7 to 52 fermions held together by a Coulomb-plus-linear potential

N identical fermions move in the three-dimensional continuum at zero total momentum, with H = Σpᵢ²/2m + Σv(rᵢⱼ) over all pairs and v(r) = r − 0.5/r. Units are ħ = m = 1. They have four spin states. Bound the bottom E of the spectrum when these hold 2 + 2 + 2 + 1, 3 + 3 + 3 + 3, 7 + 7 + 6 + 6 or 13 + 13 + 13 + 13 particles.

Bounds are rounded outwards (lower ones down, upper ones up), with each boson energy in the summary rounded up. Gaps come from the printed numbers.

Pairs. At zero total momentum H is the sum over pairs of ap² + v with a = 2/N (Hall–Post), so an even pair is above that operator's lowest even level, and an odd pair above its lowest odd one. Even pairs outnumber odd ones by at most Σ(column − row) over the Young diagram whose columns are the spin populations.
Stars. H is also half the sum, over each choice of a central particle, of the others moving independently around it in ap² + v with a = 1/(N − 1) (Lévy-Leblond). They must fill its levels by Pauli's rule. Let Fₙ be the sum of the lowest n states; labels such as 1p count the levels within a partial wave. A spin state with n particles then contributes [(N − n)Fₙ + nFₙ₋₁]/2.
Upper bounds come from determinants of oscillator orbitals, the lowest being exp(−r²/2s), filled in the order x, y, z, xx, xy, xz, yy, …. With Q quanta, their internal kinetic energy is (Q + (3/2)(N − 1))/2s, and their potential energy is a sum of Talmi integrals Iₖ, the means of v in the densities r²ᵏ exp(−r²/2s). As v is concave in r², any tangent α + λr² lies above it, and that solvable problem bounds E from the same side (envelope theory).

N = 2 + 2 + 2 + 1. At a = 2/7 the even and odd levels are at least 0.812 and 1.804. The diagram gives 6, so on average at least 7.5 of the 21 pairs are odd, and E ≥ 13.5 × 0.812 + 7.5 × 1.804 ≥ 24.49. At a = 1/6 the lowest states are at or above 0.357 (1s) and 1.348 (1p ×3), so E ≥ 7.5 F₂ + 6 F₁ = 7.5 × 1.705 + 6 × 0.357 ≥ 14.92. The determinant has Q = 3 and ⟨H⟩ = 6/s + (51/4)I₀ + 6I₁ + (9/4)I₂. At s = 0.343, I₀, I₁, … ≈ 0.2534, 0.7920, 1.132, so ⟨H⟩ ≈ 17.493 + 10.530 and E ≤ 28.03. The tangent at r = 1.19 has α ≈ −0.03525 and λ ≈ 0.5685, so E ≤ 21α + 12√(14λ) ≤ 33.12.

N = 3 + 3 + 3 + 3. At a = 1/6 the even and odd levels are at least 0.357 and 1.348. The diagram gives 6, so at least 30 of the 66 pairs are odd, and E ≥ 36 × 0.357 + 30 × 1.348 ≥ 53.29. At a = 1/11 the lowest states are at or above −0.220 (1s) and 0.872 (1p ×3), so E ≥ 18 F₃ + 6 F₂ = 18 × 1.524 + 6 × 0.652 ≥ 31.34. The determinant has Q = 8 and ⟨H⟩ = 12.25/s + 30I₀ + 24I₁ + 12I₂. At s = 0.232, I₀, I₁, … ≈ −0.059635, 0.47266, 0.78806, so ⟨H⟩ ≈ 52.802 + 19.012 and E ≤ 71.82. The tangent at r = 1.04 has α ≈ −0.20115 and λ ≈ 0.70302, so E ≤ 66α + 24.5√(24λ) ≤ 87.37.

N = 7 + 7 + 6 + 6. At a = 1/13 the even and odd levels are at least −0.4039 and 0.7438. The diagram gives −35, so at least 180 of the 325 pairs are odd, and E ≥ 145 × (−0.4039) + 180 × 0.7438 ≥ 75.3. At a = 1/25 the lowest states are at or above −1.3327 (1s), 0.2272 (1p ×3), 0.3621 (2s) and 0.8169 (1d ×5), so E ≥ 19 F₇ + 27 F₆ + 6 F₅ = 19 × 1.3448 + 27 × 0.5279 + 6 × (−0.2890) ≥ 38.0. The determinant has Q = 32 and ⟨H⟩ = 34.75/s + (3003/32)I₀ + (1065/8)I₁ + (553/16)I₂ + (321/8)I₃ + (747/32)I₄. At s = 0.136, I₀, I₁, … ≈ −0.4933, 0.06346, 0.3646, 0.5816, 0.7561, so ⟨H⟩ ≈ 255.51 + 15.74 and E ≤ 271.3. The tangent at r = 0.903 has α ≈ −0.3791 and λ ≈ 0.8932, so E ≤ 325α + 69.5√(52λ) ≤ 350.5.

N = 13 + 13 + 13 + 13. At a = 1/26 the even and odd levels are at least −1.404 and 0.194. The diagram gives −234, so at least 780 of the 1326 pairs are odd, and E ≥ 546 × (−1.404) + 780 × 0.194 ≥ −616. At a = 1/51 the lowest states are at or above −3.072 (1s), −0.443 (1p ×3), −0.369 (2s), 0.273 (1d ×5) and 0.389 (2p ×3), so E ≥ 78 F₁₃ + 26 F₁₂ = 78 × (−2.238) + 26 × (−2.627) ≥ −243. The determinant has Q = 96 and ⟨H⟩ = 86.25/s + ⟨V⟩. At s = 0.0823, ⟨H⟩ ≈ 1048 − 252 and E ≤ 796. The tangent at r = 0.787 has α ≈ −0.55949 and λ ≈ 1.1482, so E ≤ 1326α + 172.5√(104λ) ≤ 1144.

Summary. The first bound puts every pair in the even level. The gap is between the best lower bound and the upper one, relative to the trial state's kinetic energy.
N | no Pauli rule | parity | stars | upper bound | gap
2 + 2 + 2 + 1 | 17.05 | 24.49 | 14.92 | 28.03 | 20% (parity)
3 + 3 + 3 + 3 | 23.56 | 53.29 | 31.34 | 71.82 | 35% (parity)
7 + 7 + 6 + 6 | −131.3 | 75.3 | 38.0 | 271.3 | 77% (parity)
13 + 13 + 13 + 13 | −1862 | −616 | −243 | 796 | 99% (stars)
Subtracting the energy of a Gaussian state of as many bosons proves that antisymmetry costs at least 24.49 − 17.96 = 6.53 for N = 7, 53.29 − 27.81 = 25.48 for N = 12, 75.3 + 90.3 = 165.6 for N = 26 and −243 + 1534 = 1291 for N = 52.